Barta bounds for the odd (0,0) level of charges 5 and 3 in a plane at R = 0.8

An electron in ℝ² has H = −½Δ − 5/r_A − 3/r_B in atomic units, with A and B fixed 0.8 apart. With ξ = (r_A+r_B)/0.8 and η = (r_B−r_A)/0.8, the odd (0,0) state is y f(ξ)g(η), y being the coordinate across the axis, where f has no node and g has no node. We enclose its energy E without any integral.

Bounds are rounded outwards (lower ones down, upper ones up). Gaps come from the printed bounds.

The atomic ψ = y exp(−(10/3)r_A) has Hψ/ψ = −50/9 − 3/r_B, which has no floor. With both cusps, y exp(−(10/3)r_A − 2r_B) has Hψ/ψ = −68/9 − (20/3)cos θ, where AB subtends θ at the electron, so −128/9 ≤ E ≤ −8/9.

For E = −(25/8)p², 2r_Ar_B(H−E) acts on fg as the sum of
X = −(ξ²−1)∂² − 3ξ∂ + p²(ξ²−1) − 6.4ξ and Y = −(1−η²)∂² + 3η∂ + p²(1−η²) − 1.6η.
X's lowest eigenvalue α and Y's lowest β grow with p and cancel at this level, so α + β ≥ 0 at some p proves E ≥ −(25/8)p². By Barta's inequality they lie within the ranges of Xf/f and Yg/g for positive trial functions.

From below, take p = 1.723, t = (ξ−1)/(ξ+1) in [0,1), and f = (ξ+1)^(0.358) e^(−1.723ξ)h(t). Then Xf/f has the term (3.446×1.858 − 6.4)ξ ≥ 0.002668, and the rest is −1.7707 − 0.3072t − [t(1−t)²h″ + (1.5 − 8.176t − 0.216t²)h′]/h. Put h = exp(∫v dt) with v = 0.037. That makes the rest
−1.8262 − 0.0060t + 0.0107t² − 0.0014t³,
whose turning and end values are −1.8262 at t = 0, −1.8270 at 0.30 and −1.8228 at 1. Adding the ξ term's 0.002668, α ≥ −1.825.
Put g = exp(∫v dη) with v = 0.692 + 0.639η − 0.186η². Then Yg/g = 2.9687 − 1.6η − 2.9687η² − (1−η²)(1.1179 + 0.5124η + 0.1509η² − 0.2377η³ + 0.0346η⁴) + 3η(0.692 + 0.639η − 0.186η²)
= 1.8509 − 0.0364η − 0.0848η² + 0.1921η³ + 0.1163η⁴ − 0.2377η⁵ + 0.0346η⁶,
whose turning and end values are 1.9990 at η = −1, 1.8359 at −0.60, 1.8538 at −0.15, 1.8355 at 0.44, 1.8450 at 0.84 and 1.8350 at 1. So β ≥ 1.835, α + β ≥ 0.01, and E ≥ −(25/8)(1.723)² ≥ −9.278. Here and below, coefficients are shown rounded, but each step and value uses the exact ones.

From above, take p = 1.717, and f = (ξ+1)^(0.363) e^(−1.717ξ)h(t). Then Xf/f has the term (3.434×1.863 − 6.4)ξ ≤ −0.002458, and the rest is −1.7910 − 0.3133t − [t(1−t)²h″ + (1.5 − 8.142t − 0.226t²)h′]/h. Put h = exp(∫v dt) with v = 0.038. That makes the rest
−1.8480 − 0.0053t + 0.0115t² − 0.0014t³,
whose turning and end values are −1.8480 at t = 0, −1.8487 at 0.24 and −1.8433 at 1. Adding the ξ term's −0.002458, α ≤ −1.845.
Put g = exp(∫v dη) with v = 0.707 + 0.61η − 0.176η². Then Yg/g = 2.9481 − 1.6η − 2.9481η² − (1−η²)(1.1098 + 0.5105η + 0.1232η² − 0.2147η³ + 0.0310η⁴) + 3η(0.707 + 0.61η − 0.176η²)
= 1.8382 + 0.0105η − 0.1315η² + 0.1973η³ + 0.0923η⁴ − 0.2147η⁵ + 0.0310η⁶,
whose turning and end values are 1.8370 at η = −1, 1.7589 at −0.75, 1.8385 at 0.04, 1.8343 at 0.41, 1.8392 at 0.77 and 1.8230 at 1. So β ≤ 1.840, α + β ≤ −0.005, and E ≤ −(25/8)(1.717)² ≤ −9.212.

At p = 1.723, α's floor −1.825 becomes −2.08 without the coefficient 0.037. At p = 1.723, β's floor 1.835 becomes −0.25 without the coefficient 0.692, −0.09 without the coefficient 0.639 and 1.44 without the coefficient −0.186. Without (ξ+1)^(0.358), Xf/f would fall like −1.231ξ and give no bound.

Tuning p and the polynomials in the two exponents, of the listed degrees in t and η, gives these bounds on E. It starts from a fit to the finite-difference results below. The slack is how far the floors lie under α and β at the true p.
degrees | lower | upper | gap/(−E) | slack under α, β | time
0, 0 | −20.3 | −7.4 | 140% | 0.3, 3 | 4 ms
0, 1 | −14.3 | −8.6 | 62% | 0.3, 2 | 30 ms
1, 2 | −9.50 | −9.08 | 4.5% | 0.0001, 0.2 | 80 ms
1, 3 | −9.259 | −9.230 | 0.31% | 0.0001, 0.008 | 70 ms
2, 4 | −9.257 | −9.233 | 0.26% | 6×10⁻⁶, 0.007 | 90 ms
3, 6 | −9.24668 | −9.24593 | 0.0081% | <10⁻⁶, 0.0003 | 0.1 s
4, 8 | −9.246238 | −9.246214 | 0.00026% | <10⁻⁶, 7×10⁻⁶ | 0.1 s

Finite differences, uncertified, give E ≈ −9.24623 and α = −β ≈ −1.837. At degree 3, the best Yg/g touches its floor at −0.60 (weight 0.17), 0.43 (weight 0.67) and 1.00 (weight 0.16), the weights being the Lagrange multipliers of the search for the highest floor. As a distribution these have ⟨η⟩ = 0.35 and ⟨η²⟩ = 0.35, against the true 0.35 and 0.35.